Moment hierarchy for the spin-1/2 Heisenberg model on a modulated dice lattice, J = (−1, 1, 0.2)

Spins 1/2 sit on an infinite dice lattice with a periodic pattern of couplings. Its 2D cell has three sites (A, B1, B2), and B1(−1,1) is B1 shifted by (−1,1) cells. Each cell's six bonds form three symmetry classes:
class 1, J₁ = −1: A–B1, A–B2 (making three-site paths)
class 2, J₂ = 1: A–B1(−1,1), A–B2(−1,1) (making three-site paths)
class 3, J₃ = 0.2: A–B1(−1,0), A–B2(0,1) (making three-site paths)
H = Σ J Sᵢ·Sⱼ counts each bond once, with ħ = 1. Bound the ground-state energy per site, e.

Bounds and proved ranges are rounded outwards (lower ends down, upper ends up). Gaps and percentages come from the printed numbers.

Let c₁, c₂, c₃ be the means of ⟨S·S⟩ over each class. Then e = −(2/3)c₁ + (2/3)c₂ + (2/15)c₃. Adding angular momenta shows −c₁ ≥ −1/4 on a bond, 2c₂ ≥ −1 on a two-arm star (A, B1(−1,1), B2(−1,1)) and 2c₂ + c₃ ≥ −5/4 on a three-arm star (A, B1(−1,0), B1(−1,1), B2(−1,1)). Multiplying by 2/3, 0.2 and 2/15 and summing gives e ≥ −0.5334.

Any state bounds e from above. These repeat a unit along the given cell vectors, perhaps with commuting or disjoint gates on top, so that interval arithmetic can evaluate them on the infinite lattice.
optimized unit | repeated by | e ≤
twelve unentangled spins | (2,−2) (1,1) | −0.3349
six spins with 12 commuting gates exp(−iθSᶻSᶻ), one a bond, in local axes | (1,0) (1,−2) | −0.4106
two 12-site clusters | (3,−1) (1,−3) | −0.4283
two 12-site clusters joined by five 4-site and one 3-site gate | (3,−1) (1,−3) | −0.4310

The matrix ⟨P†Q⟩ over any list of operators is positive semidefinite in every state. A ground state averaged over symmetries keeps its energy, so entries can be equated under translations and 2 point operations, and many vanish or coincide by spin symmetries and time reversal. Optimizing over the remaining entries, or moments, is a semidefinite program, whose dual certificate is verified in interval arithmetic. Lists are centred on A and B1, with 1 included, and reach is the sum of an operator's sites' distances from the centre, in bonds. For example, with A, B1, B1(−1,1) as sites 0 to 2, the matrix's real part, summed over components, includes
P \ Q | S₀ | S₁ | S₂ | iS₀×S₁ | iS₀×S₂
S₀ | 3/4 | c₁ | c₂ | −c₁ | −c₂
S₁ | c₁ | 3/4 | ⟨S₁·S₂⟩ | c₁ | 0
S₂ | c₂ | ⟨S₁·S₂⟩ | 3/4 | 0 | c₂
iS₀×S₁ | −c₁ | c₁ | 0 | 3/8 − (1/2)c₁ | (1/2)⟨S₁·S₂⟩
iS₀×S₂ | −c₂ | 0 | c₂ | (1/2)⟨S₁·S₂⟩ | 3/8 − (1/2)c₂

rung | operators added (how many at each centre) | moments | e ≥ | relative gap to −0.4310 | uncertified c₁, c₂, c₃ | seconds
1 | Sᵢ to reach 1 (7+4) | 12 | −1.0050 | 133% | 0.75, −0.75, −0.07 | <0.1
2 | Sᵢ to reach 3 (31+25) | 76 | −1.0050 | 133% | 0.75, −0.75, −0.07 | <0.1
3 | Sᵢ·Sⱼ on bonds to reach 5 (42+39) | 268 | −0.5062 | 17% | 0.24, −0.49, −0.15 | 0.1
4 | Sᵢ×Sⱼ on bonds to reach 3 (18+18) | 402 | −0.4663 | 8.2% | 0.22, −0.47, −0.06 | 0.3
5 | rank-2 SᵢSⱼ on bonds to reach 3 (18+18) | 402 | −0.4658 | 8.1% | 0.22, −0.47, −0.07 | 0.3
6 | products of spins two steps apart to reach 2 (63+45) | 1241 | −0.4543 | 5.4% | 0.21, −0.46, −0.05 | 2
7 | three-spin products to reach 2 (60+12) | 1394 | −0.4530 | 5.1% | 0.21, −0.46, −0.04 | 2
8 | Sᵢ to reach 5 (73+64); Sᵢ×Sⱼ on bonds to reach 5 (42+39); rank-2 SᵢSⱼ on bonds to reach 5 (42+39); three-spin products to reach 3 (108+72) | 4072 | −0.4495 | 4.3% | 0.20, −0.46, −0.04 | 29
Rank 2 is the symmetric traceless part of the tensor product, and pairs two steps apart get all three products. Three-spin products live on connected triples, as Sᵢ(Sⱼ·Sₖ) and Sᵢ·(Sⱼ×Sₖ). The levels of a bond require −c₁ ≥ −0.25, but rungs 1 and 2 have −0.75 and −0.75. Rung 3 has −0.24.

Starting from rung 7's −0.4530, each group of operators is either dropped or extended by one shell, and the extensions' gains were used to choose rung 8:
operators | e ≥ if dropped | next reach (how many) | moments | e ≥ if extended
Sᵢ | −0.4567 | 4 (43+49) | 1935 | −0.4516
Sᵢ·Sⱼ on bonds | −0.4532 | 7 (72+72) | 1874 | −0.4529
Sᵢ×Sⱼ on bonds | −0.4547 | 5 (42+39) | 2096 | −0.4518
rank-2 SᵢSⱼ on bonds | −0.4530 | 5 (42+39) | 2096 | −0.4530
products of spins two steps apart | −0.4586 | not run | – | –
three-spin products | −0.4543 | 3 (108+72) | 1755 | −0.4522
Dropping products of spins two steps apart costs most, 0.0056 or 25% of that rung's gap. Of the extensions that were run, that of Sᵢ gains most, 0.0014 or 6.4% of that rung's gap. Adding Sᵢ·Sⱼ on bonds gained 0.4988 at first, but only 0.0002 of that is lost by dropping them now.

Rung 8 raises the −0.5334 worked out above to −0.4495, with a separate certificate that isn't printed. So −0.4495 ≤ e ≤ −0.4310, which is 0.0961 to 0.1146 below the unentangled state's −0.3349. Diagonalizing 18 sites with periods (2,−2) (1,2) gives an uncertified −0.4726, which the lower bound rules out for the infinite lattice. Minimizing and maximizing a mean under rung 7 and e ≤ −0.4310 bounds it too.
symmetry-averaged mean | rung 8, uncertified | best trial state | proved range
c₁ | 0.204 | 0.188 | 0.141 to 0.244
c₂ | −0.462 | −0.456 | −0.497 to −0.390
c₃ | −0.040 | −0.014 | −0.164 to 0.070
S·S on A–A(1,0) (2 steps) | 0.008 | not run | −0.098 to 0.099
S·S on A–A(1,−1) (2 steps) | −0.201 | not run | −0.325 to −0.078
S·S on A–B1(0,1) (3 steps) | −0.004 | not run | −0.176 to 0.171
S·S on A–B1(0,−1) (3 steps) | 0.033 | not run | not run
S·S on A–A(1,1) (4 steps) | 0.005 | not run | not run

At other values of the spin S, rung 7 and a state with commuting gates, its repeating unit and angles chosen afresh for each row, give these bounds, beside the rung's uncertified means, all divided by S²:
S | e/S² ≥ | e/S² ≤ | relative gap | c₁ | c₂ | c₃ | S·S on A–A(1,0)
1 | −1.5577 | −1.4628 | 6.5% | 0.91 | −1.39 | −0.15 | 0.02
3/2 | −1.4795 | −1.4156 | 4.5% | 0.94 | −1.25 | −0.13 | 0.01
2 | −1.4424 | −1.3937 | 3.5% | 0.96 | −1.18 | −0.12 | 0.01
5/2 | −1.4208 | −1.3810 | 2.9% | 0.97 | −1.14 | −0.12 | 0.01
3 | −1.4067 | −1.3727 | 2.5% | 0.97 | −1.12 | −0.11 | 0.005